Which solvable potential comes closest to a sum of two powers?

In the continuum in three dimensions, H = −∇² + V(r) (ħ = 1, mass ½), with V(r) = r^(2/3) − 0.2/r^(2/3). With n radial nodes, bound the levels (n = 1, ℓ = 2), (n = 2, ℓ = 1), (n = 0, ℓ = 4) and (n = 0, ℓ = 6) by pointwise comparison with solvable potentials. Errors, in brackets, are relative to the kinetic energy.

Bounds are rounded outwards (lower ones down, upper ones up). Errors and the gap come from the printed numbers.

Let U be V plus the centrifugal term. If U − W ≥ c everywhere, min–max puts each level above c plus W's level, and U − W ≤ c puts it below. Each c is proved in interval arithmetic, for rounded parameters. Only some of the forms tried are listed. On each side the last is the best, leaving aside any that barely improves on a simpler one. Errors are measured from the middle of the node count's interval.

For n = 1, ℓ = 2, U = r^(2/3) − 0.2/r^(2/3) + 6/r², and a validated node count gives 3.8481 < E < 3.8482, with a kinetic energy near 1.00.
- The Coulomb form, W = s(s − 1)/r² − b/r, has the level −b²/(2n + 2s)². With s = 3 and b = 7.55: W = 6/r² − 7.55/r and U − W ≥ 4.3239, tightest at r ≈ 4.2. Adding −(7.55/8)² ≈ −0.8907 gives E ≥ 3.433 (42%).
- The Pöschl–Teller form, W = α²s(s − 1)/sinh²(αr) − α²b(b + 1) sech²(αr), has the level −α²(b − s − 2n)² if b > s + 2n. With α = 0.15, s = 2.74 and b = 12: W = 0.107271/sinh²(0.15r) − 3.51 sech²(0.15r) and U − W ≥ 5.0144, tightest at r ≈ 2.1 and 6.2. Adding −(0.15·7.26)² ≈ −1.1859 gives E ≥ 3.828 (2.0%).
- From below, the search found no gain from moving s away from 3 in the Coulomb form.
- The oscillator form, W = s(s − 1)/r² + b²r², has the level b(4n + 2s + 1). With s = 3 and b = 0.189: W = 6/r² + 0.035721r² and U − W ≤ 1.9714, tightest at r ≈ 5.4. Adding 0.189·11 ≈ 2.0790 gives E ≤ 4.051 (20%).
- The trigonometric Rosen–Morse form, W = s(s − 1)α²/sin²(αr) − bα cot(αr), has the level −b²/(2n + 2s)² + α²(n + s)² inside a wall at π/α. With α = 0.22, s = 3.97 and b = 7.25: W = 0.57067956/sin²(0.22r) − 1.595 cot(0.22r) and U − W ≤ 3.2115, tightest at r ≈ 2.2 and 6.4. Adding 1.0934² − (7.25/9.94)² ≈ 0.66353 gives E ≤ 3.876 (2.8%).
- From above, the search found no gain from moving s away from 3 in the oscillator form.
The gap is 4.8%. This is how far the two best curves lie from U:
r | 1.6 | 2.5 | 5.6 | 7 | 8.5
probability inside r | 2% | 15% | 50% | 85% | 98%
Pöschl–Teller, below | 0.0395 | 0.0102 | 0.0053 | 0.0091 | 0.0894
trigonometric Rosen–Morse, above | 0.1043 | 0.0054 | 0.0096 | 0.0065 | 0.1285

For n = 2, ℓ = 1, U = r^(2/3) − 0.2/r^(2/3) + 2/r², and a validated node count gives 4.1236 < E < 4.1237, with a kinetic energy near 1.07.
- Coulomb, with s = 2 and b = 7.57: W = 2/r² − 7.57/r and U − W ≥ 4.328, tightest at r ≈ 4.2. Adding −(7.57/8)² ≈ −0.895 gives E ≥ 3.43 (65%).
- Pöschl–Teller, with α = 0.15, s = 1.76 and b = 12.6: W = 0.030096/sinh²(0.15r) − 3.8556 sech²(0.15r) and U − W ≥ 5.1252, tightest at r ≈ 1.5 and 7.0. Adding −(0.15·6.84)² ≈ −1.0527 gives E ≥ 4.072 (4.8%).
- Oscillator, with s = 2 and b = 0.175: W = 2/r² + 0.030625r² and U − W ≤ 2.14, tightest at r ≈ 6.1. Adding 0.175·13 ≈ 2.275 gives E ≤ 4.42 (28%).
- Trigonometric Rosen–Morse, with α = 0.23, s = 2.97 and b = 6.15: W = 0.30951261/sin²(0.23r) − 1.4145 cot(0.23r) and U − W ≤ 3.2811, tightest at r ≈ 1.6 and 7.2. Adding 1.1431² − (6.15/9.94)² ≈ 0.9239 gives E ≤ 4.205 (7.6%).

For n = 0, ℓ = 4, U = r^(2/3) − 0.2/r^(2/3) + 20/r², and a validated node count gives 3.97931 < E < 3.97932, with a kinetic energy near 1.03.
- Coulomb, with s = 5 and b = 9.97: W = 20/r² − 9.97/r and U − W ≥ 4.849, tightest at r ≈ 5.0. Adding −(9.97/10)² ≈ −0.994 gives E ≥ 3.85 (13%).
- Pöschl–Teller, with α = 0.12, s = 4.59 and b = 15.6: W = 0.23728464/sinh²(0.12r) − 3.729024 sech²(0.12r) and U − W ≥ 5.71953, tightest at r ≈ 6.5. Adding −(0.12·11.01)² ≈ −1.74557 gives E ≥ 3.9739 (0.53%).
- Oscillator, with s = 5 and b = 0.189: W = 20/r² + 0.035721r² and U − W ≤ 1.9714, tightest at r ≈ 5.4. Adding 0.189·11 ≈ 2.0790 gives E ≤ 4.051 (7.0%).
- Trigonometric Rosen–Morse, with α = 0.18, s = 6.2 and b = 10.7: W = 1.044576/sin²(0.18r) − 1.926 cot(0.18r) and U − W ≤ 3.48433, tightest at r ≈ 3.8. Adding 1.116² − (10.7/12.4)² ≈ 0.50085 gives E ≤ 3.9852 (0.57%).

For n = 0, ℓ = 6, U = r^(2/3) − 0.2/r^(2/3) + 42/r², and a validated node count gives 4.68978 < E < 4.68979, with a kinetic energy near 1.20.
- Coulomb, with s = 7 and b = 15.2: W = 42/r² − 15.2/r and U − W ≥ 5.763, tightest at r ≈ 6.5. Adding −(15.2/14)² ≈ −1.179 gives E ≥ 4.58 (9.1%).
- Pöschl–Teller, with α = 0.093, s = 6.42 and b = 21.9: W = 0.3009540636/sinh²(0.093r) − 4.33755999 sech²(0.093r) and U − W ≥ 6.75967, tightest at r ≈ 5.2. Adding −(0.093·15.48)² ≈ −2.07256 gives E ≥ 4.6871 (0.22%).
- Oscillator, with s = 7 and b = 0.163: W = 42/r² + 0.026569r² and U − W ≤ 2.3052, tightest at r ≈ 6.8. Adding 0.163·15 ≈ 2.4450 gives E ≤ 4.751 (5.1%).
- Trigonometric Rosen–Morse, with α = 0.14, s = 8.65 and b = 16.2: W = 1.296981/sin²(0.14r) − 2.268 cot(0.14r) and U − W ≤ 4.10338, tightest at r ≈ 5.1 and 7.8. Adding 1.211² − (16.2/17.3)² ≈ 0.58965 gives E ≤ 4.6931 (0.28%).

By these comparisons, the step from (n = 1, ℓ = 2) up to (n = 0, ℓ = 4) is between 0.097 and 0.158, which proves their order.